A one-dimensional atom A₂BC with contact forces

The real line holds two bosons A of mass 5 and charge −1, one particle B of mass 1 and charge 1 and a fixed centre C of charge 1. H = Σpᵢ²/2mᵢ + Σgᵢⱼδ(xᵢ − xⱼ) over six pairs (ħ = 1), with the charges' products g(AA) = 1, g(AB) = −1, g(AC) = −1 and g(BC) = 1. Is A₂BC stable, and where is the bottom E of its spectrum?

Decimal bounds, including those on the margin of stability, are rounded outwards (lower ones down, upper ones up). Percentages come from the printed bounds.

A pair of reduced mass μ has the cusp exp(−κ|x|), with κ = −μg: κ(AA) = −1 × 5/2 = −5/2, κ(AB) = 1 × 5/6 = 5/6, κ(AC) = 1 × 5 = 5 and κ(BC) = −1 × 1 = −1. So AB is bound at −½ × 5/6 × 1 = −5/12 and AC is bound at −½ × 5 × 1 = −5/2.

Share each particle's kinetic energy equally among its attractive pairs (two for A, two for B), which then have reduced masses μ(AB) = 5/3 and μ(AC) = 10. Dropping the AA and BC repulsion leaves E ≥ −Σμg²/2 = −35/3 ≥ −11.6667.

Barta: E is at least the least Hψ/ψ of any positive ψ. The product ψ of the six cusps cancels every δ, and decays in each gap at the rate a = Σκ of the pairs spanning it. With vᵢ = −∂ᵢ ln ψ/mᵢ, the six orderings up to reflection have
ordering | a | v | Hψ/ψ = −Σ½mv² | probability
AABC | 10/3, 35/3, 9 | −2/3, −5/3, 8/3, 0 | −10/9 − 125/18 − 32/9 = −209/18 | 2/251
AACB | 10/3, 35/3, 2/3 | −2/3, −5/3, 0, 2/3 | −10/9 − 125/18 − 2/9 = −149/18 | 27/251
ABAC | 10/3, 7/3, 9 | −2/3, 1, −4/3, 0 | −10/9 − 1/2 − 40/9 = −109/18 | 10/251
ABCA | 10/3, 7/3, 10/3 | −2/3, 1, 0, 2/3 | −10/9 − 1/2 − 10/9 = −49/18 | 27/251
ACAB | 10/3, 7/3, 2/3 | −2/3, 0, 1/3, 2/3 | −10/9 − 5/18 − 2/9 = −29/18 | 135/251
BAAC | 2/3, 7/3, 9 | −2/3, −1/3, −4/3, 0 | −2/9 − 5/18 − 40/9 = −89/18 | 50/251
The least value, in AABC, proves E ≥ −209/18 ≥ −11.6112. The probabilities go as 1/Πa, and averaging gives E ≤ −1691/502 ≤ −3.3685.

The v need not be a gradient. Squaring ∂ᵢ + mᵢvᵢ proves E ≥ −max Σ½mv² whenever the separation speeds of two neighbours, before and after their exchange, add up to at least −2g: −2 for AA, 2 for AB, 2 for AC and −2 for BC. The centre C keeps v = 0. The optimum rounds to this, with v reversed and negated in mirror images.
ordering | v | Σ½mv²
AABC | 0, −0.7, 2.36, 0 | 4.0098
AACB | −0.24, −1.24, 0, 0.36 | 4.0528
ABAC | −0.77, 0.06, −1, 0 | 3.98405
ABCA | −0.65, 1, 0, 1 | 4.05625
ACAB | −0.88, 0, 0.76, 1.11 | 3.99605
BAAC | −1.29, −0.12, −1.12, 0 | 4.00405
In ACAB, for instance, AC has 0.88 + 1.12 = 2 with CAAB, CA has 0.76 + 1.24 = 2 with AACB and AB has 0.35 + 1.65 = 2 with ACBA. Hence E ≥ −4.05625.

For an upper bound, let the rate in a gap depend freely on the two groups that it separates: a = 3.9 for A–ABC, 0.93 for B–A₂C, 8.7 for C–A₂B, 10.4 for A₂–BC and 3.3 for AB–AC.
ordering | probability, rounded to sum to 1 | v | Σ½mv² | contacts Σga
AABC | 0.0158 | −0.78, −1.3, 1.7, 0 | 7.191 | 3.9 − 10.4 + 8.7 = 2.2
AACB | 0.1480 | −0.78, −1.3, 0, 0.93 | 6.178 | 3.9 − 10.4 + 0.93 = −5.57
ABAC | 0.0498 | −0.78, 0.6, −1.08, 0 | 4.617 | −3.9 − 3.3 − 8.7 = −15.9
ABCA | 0.1112 | −0.78, 0.6, 0, 0.78 | 3.222 | −3.9 + 3.3 − 3.9 = −4.5
ACAB | 0.4662 | −0.78, 0, 0.474, 0.93 | 2.515 | −3.9 − 3.3 − 0.93 = −8.13
BAAC | 0.2090 | −0.93, −0.474, −1.08, 0 | 3.910 | −0.93 + 3.3 − 8.7 = −6.33
The unrounded entries give E ≤ −3.5894, and sums of 3, 8 and 24 such functions, with identical particles told apart and then symmetrized, give −3.6154, −3.6814 and −3.7127 (1.1 s).

Against E ≤ −3.7127, relative gaps are 214% for shared kinetic energy, 213% for Barta and 8.2% for the unrounded v, whose bound is −4.0174 (20 ms). Dropping the AA repulsion lowers that to −5.580. Dropping the BC repulsion lowers that to −4.824. Uncertified, the optimum's multipliers (and the trial state) give probability 0.332 (0.431) to ACAB, 0.194 (0.195) to BAAC and 0.223 (0.183) to AACB, the trial state's three likeliest orderings, while ⟨δ⟩ is 0.63 (1.15) for AA, 0.87 (0.79) for AB, 3.67 (3.79) for AC and 0.42 (0.60) for BC.

The same bound on the fragments gives thresholds of at least −3.4723 for B + A₂C, −35/12 for AB + AC, at least −2.5651 for A + ABC, at least −1.0037 for C + A₂B and 0 for A₂ + BC. So A₂BC is stable, by at least 0.2404, or about 6.5% of |E|.